Boundary terms in a cluster bound for the infinite-U Hubbard model on the three-leg ladder at n = 8/9

Spin-½ electrons move on an infinite one-dimensional lattice with sites A, B and C in each cell, and the operators c are projected so that no site is doubly occupied. Each cell's bonds, with the far end's cell offset in brackets, are of three types:
  α (legs): A–A(1), C–C(1)
  β (legs): B–B(1)
  γ (rungs): A–B, B–C
Coordination numbers are 3 for A and C, and 4 for B.

  H = −Σ_bonds t T_ij,

with T_ij = Σ_σ (c†_iσ c_jσ + h.c.) and n_i = n_i↑ + n_i↓. Here t = 1. There are n = 8/9 electrons per site, or 8/3 per cell, and e is the ground-state energy per site.

Take the cluster A0 B0 C0 A1 B1, with sites numbered 1 to 5 in that order. Sites are named by position, so B1 is site B of cell 1. Which equalities between the means of equivalent operators raise its lower bound on e most, starting from equal weights?

Bounds are rounded outwards (lower ones down, upper ones up). Gaps and percentages come from the printed numbers.

Averaging a ground state over the lattice's symmetries keeps its energy and gives equivalent terms equal means. The equivalent sites are A ~ C. So if a cluster operator h has the same total coefficient, for each type of term, as one cell of H − μ Σ n_i, then 3e − (8/3)μ = ⟨h⟩, which is at least the lowest level λ of h over all sectors of particle number and Sᶻ. Each bound has its own best μ, and a cluster's means refer to a mixture of the lowest states of h with the right density. The cluster has the bonds α 14, β 25, γ 12 23 45. Equal weights give
  h = −2 T_14 − T_25 − (2/3)(T_12 + T_23 + T_45) − μ[(2/3)(n_1 + n_3 + n_4) + 0.5(n_2 + n_5)],
and e ≥ −0.4240 at μ ≈ 3.82. The largest sector has 30 states. Some of the means that should agree are (uncertified)
  T_12 0.277, T_23 0.061, T_45 0.258;
  n_1 0.835, n_3 0.992, n_4 0.837.

Upper bounds come from trial states. Uncorrelated sites, filled at random, have energy 0. A Fermi sea with one fixed spin direction on each site (a net spin of 0.44 per site) gives e ≤ −0.3409. Matrix-product states of bond dimension 16 and 40 give e ≤ −0.3408 and −0.3409, the last with Sᶻ = 4/3 per cell. A gap is the distance from a lower bound to −0.3409, relative to the energy 0.3409 gained over the uncorrelated sites.

If operators F and G are equivalent in the lattice, a multiple of F − G may be added to h, and the best one forces ⟨F⟩ = ⟨G⟩. For the five types of operator whose means disagree most, among simple ones on up to three orbitals, imposing just the most violated relation gives
  n_4 T_35 − n_3 T_24, with mean 0.256: e ≥ −0.4093;
  n_2 T_35 − n_5 T_24, with mean 0.256: e ≥ −0.4093;
  T_35 − T_24, with mean 0.256: e ≥ −0.4093;
  n_1 T_35 − n_3 T_15, with mean 0.241: e ≥ −0.4095;
  n_3 T_12 − n_1 T_23, with mean 0.216: e ≥ −0.3881.
Each step below makes such trials and keeps the best, reoptimizing all coefficients. An arrow is a translation, and ~ another symmetry.
step | F | G | their sites | ⟨F⟩, ⟨G⟩ before | both after | lower bound | its rise as a share of the starting gap
1 | n_3 T_12 | n_1 T_23 | C0 A0 B0 ~ A0 B0 C0 | 0.277, 0.061 | 0.150 | −0.3881 | 43%
2 | T_45 | T_12 | A1 B1 → A0 B0 | 0.277, 0.150 | 0.235 | −0.3853 | 3.4%
3 | T_35 | T_24 | C0 B1 ~ B0 A1 | −0.064, −0.276 | −0.184 | −0.3840 | 1.6%
4 | n_3 n_5 | n_2 n_4 | C0 B1 ~ B0 A1 | 0.809, 0.712 | 0.750 | −0.3794 | 5.5%

At step 2 the largest mismatch, 0.162 between n_4 T_35 and n_3 T_24, would have gained almost nothing, against 0.0028 for the one kept. Steps 1, 3 and 4 bring in operators that h did not contain. Rounded to three decimals, the final certificate, at μ = 3.414, adds to h
  0.647(n_3 T_12 − n_1 T_23) + 0.175(T_45 − T_12) + 0.083(T_35 − T_24) + 0.301(n_3 n_5 − n_2 n_4).
With 0, 1, 2, … electrons the lowest levels are about 0.00, −4.58, −7.81, −9.66, −10.242, −10.242. The proved minimum gives e ≥ [−10.2422 + 3.414 × 8/3]/3 = −0.3794.

Optimizing the weights of H's terms imposes 5 relations and gives −0.3794. Whole families, with S_i the spin at i and S_ij = ½ c†_i σ c_j + h.c. (σ being the Pauli matrices), add next to nothing to that. The trials were of T_ij, n_i n_j, S_i·S_j, n_k T_ij, S_k·S_ij, n_k n_i n_j and n_k S_i·S_j, alone and in combination.

The gap 0.0385 of the best bound splits among the terms of H by the difference of their uncertified means:
term | coefficient per site | mean in the bound | in the best trial state | part of the gap
T_ij on α bonds | −2/3 | 0.1667 | 0.1378 | 0.0193
T_ij on β bonds | −1/3 | 0.3333 | 0.2757 | 0.0192
T_ij on γ bonds | −2/3 | 0.2357 | 0.2357 | 0.0000

Result: −0.3794 ≤ e ≤ −0.3409, a gap of 11%. The lower bound comes from step 4, as worked above.